When does a star of 3 + 2 + 3 relativistic bosons with masses 1, 3 and 6 collapse?

In the 3D continuum, H = Σ √(pᵢ² + mᵢ²) − GΣ mᵢmⱼ/rᵢⱼ, with ħ = c = 1. The bosons are 3 of mass 1 (A), 2 of mass 3 (B) and 3 of mass 6 (C). Bound G*, the coupling beyond which H has no lower bound.

Final and intermediate bounds are rounded outwards (lower ones down, upper ones up), with each t rounded up. Gaps come from the printed bounds.

1. Sharing out the pairs. By Kato's inequality, √(p² + m²) ≥ |p| ≥ 2/(πr) about any point. Split each pair's attraction between its two ends, and call a particle's total its load. Then H ≥ 0 if G times every load is at most 2/π. In units of G, the strengths total 3 for AA, 9 for BB, 108 for CC, 18 for AB, 54 for AC and 108 for BC.
Split evenly, each A carries (3 + 0.5·18 + 0.5·54)/3 = 13, B carries (9 + 0.5·18 + 0.5·108)/2 = 36 and C carries (108 + 0.5·54 + 0.5·108)/3 = 63. So G* ≥ 2/(π·63) ≥ 0.01010.
If A takes all of AB, A takes all of AC and B takes 0.75 of BC, each A carries (3 + 18 + 54)/3 = 25, B carries (9 + 0.75·108)/2 = 45 and C carries (108 + 0.25·108)/3 = 45. So G* ≥ 2/(π·45) ≥ 0.01414.

2. A collapsing state. √(p² + m²) ≤ |p| + m, and e^(−ar) has ⟨|p|⟩ = 8a/(3π). Clouds from e^(−ar) and e^(−br) have ⟨1/r₁₂⟩ = ab(a² + 3ab + b²)/(a + b)³, which is 5a/8 at a = b. Put A in a state so wide that only its rest mass counts, B in e^(−2λr) and C in e^(−3λr). The kinetic energy is at most the rest mass plus 104λ/(3π). The attraction is Gλ times 9·5·2/8 + 108·5·3/8 + 108·2·3·(2² + 3·2·3 + 3²)/5³ ≥ 374.45. If that wins, ⟨H⟩ → −∞ as λ grows, so G* ≤ 104/(3π·374.45) ≤ 0.02947.

Result: 0.01414 ≤ G* ≤ 0.02947. Relative to the upper bound, 0.02947, the gaps are 65.7% (even split) and 52.0% (tuned split).

Below collapse, use √(p² + m²) ≥ t|p| + m√(1 − t²) with t ≥ πG·load/2, so that t|p| cancels each load. From above, ⟨√(p² + m²)⟩ ≤ √(⟨p²⟩ + m²). At G = 0.01, t = 0.393, 0.707, 0.707 puts the lowest energy above 3·√(1 − 0.393²) + 6·√(1 − 0.707²) + 18·√(1 − 0.707²) ≥ 19.73. Step 2's state at λ = 0.55 puts it below 3 + 2·√(1.1² + 3²) + 3·√(1.65² + 6²) − 0.01·0.55·374.45 ≤ 26.00, against the rest mass 27.

Second case. The bosons are 3 of mass 1 (A), 2 of mass 3 (B) and 3 of mass 10 (C).

1. Sharing out the pairs. In units of G, the strengths total 3 for AA, 9 for BB, 300 for CC, 18 for AB, 90 for AC and 180 for BC.
Split evenly, each A carries (3 + 0.5·18 + 0.5·90)/3 = 19, B carries (9 + 0.5·18 + 0.5·180)/2 = 54 and C carries (300 + 0.5·90 + 0.5·180)/3 = 145. So G* ≥ 2/(π·145) ≥ 0.00439.
If A takes all of AB, A takes all of AC and B takes all of BC, each A carries (3 + 18 + 90)/3 = 37, B carries (9 + 180)/2 = 94.5 and C carries (300)/3 = 100. So G* ≥ 2/(π·100) ≥ 0.00636.

2. A collapsing state. Put A in a state so wide that only its rest mass counts, B in e^(−λr) and C in e^(−3λr). The kinetic energy is at most the rest mass plus 88λ/(3π). The attraction is Gλ times 9·5·1/8 + 300·5·3/8 + 180·3·(1² + 3·3 + 3²)/4³ ≥ 728.43. If that wins, ⟨H⟩ → −∞ as λ grows, so G* ≤ 88/(3π·728.43) ≤ 0.01282.

Result: 0.00636 ≤ G* ≤ 0.01282. Relative to the upper bound, 0.01282, the gaps are 65.8% (even split) and 50.4% (tuned split).

At G = 0.004, t = 0.233, 0.594, 0.629 puts the lowest energy above 3·√(1 − 0.233²) + 6·√(1 − 0.594²) + 30·√(1 − 0.629²) ≥ 31.06. Step 2's state at λ = 0.9 puts it below 3 + 2·√(0.9² + 3²) + 3·√(2.7² + 10²) − 0.004·0.9·728.43 ≤ 37.72, against the rest mass 39.

Third case. The bosons are 3 of mass 1 (A), 2 of mass 4 (B) and 3 of mass 6 (C).

1. Sharing out the pairs. In units of G, the strengths total 3 for AA, 16 for BB, 108 for CC, 24 for AB, 54 for AC and 144 for BC.
Split evenly, each A carries (3 + 0.5·24 + 0.5·54)/3 = 14, B carries (16 + 0.5·24 + 0.5·144)/2 = 50 and C carries (108 + 0.5·54 + 0.5·144)/3 = 69. So G* ≥ 2/(π·69) ≥ 0.00922.
If A takes all of AB, A takes all of AC and B takes 0.63 of BC, each A carries (3 + 24 + 54)/3 = 27, B carries (16 + 0.63·144)/2 = 53.36 and C carries (108 + 0.37·144)/3 = 53.76. So G* ≥ 2/(π·53.76) ≥ 0.01184.

2. A collapsing state. Put A in a state so wide that only its rest mass counts, B in e^(−4λr) and C in e^(−5λr). The kinetic energy is at most the rest mass plus 184λ/(3π). The attraction is Gλ times 16·5·4/8 + 108·5·5/8 + 144·4·5·(4² + 3·4·5 + 5²)/9³ ≥ 776.51. If that wins, ⟨H⟩ → −∞ as λ grows, so G* ≤ 184/(3π·776.51) ≤ 0.02515.

Result: 0.01184 ≤ G* ≤ 0.02515. Relative to the upper bound, 0.02515, the gaps are 63.3% (even split) and 52.9% (tuned split).

At G = 0.008, t = 0.340, 0.671, 0.676 puts the lowest energy above 3·√(1 − 0.340²) + 8·√(1 − 0.671²) + 18·√(1 − 0.676²) ≥ 22.017. Step 2's state at λ = 0.32 puts it below 3 + 2·√(1.28² + 4²) + 3·√(1.6² + 6²) − 0.008·0.32·776.51 ≤ 28.041, against the rest mass 29.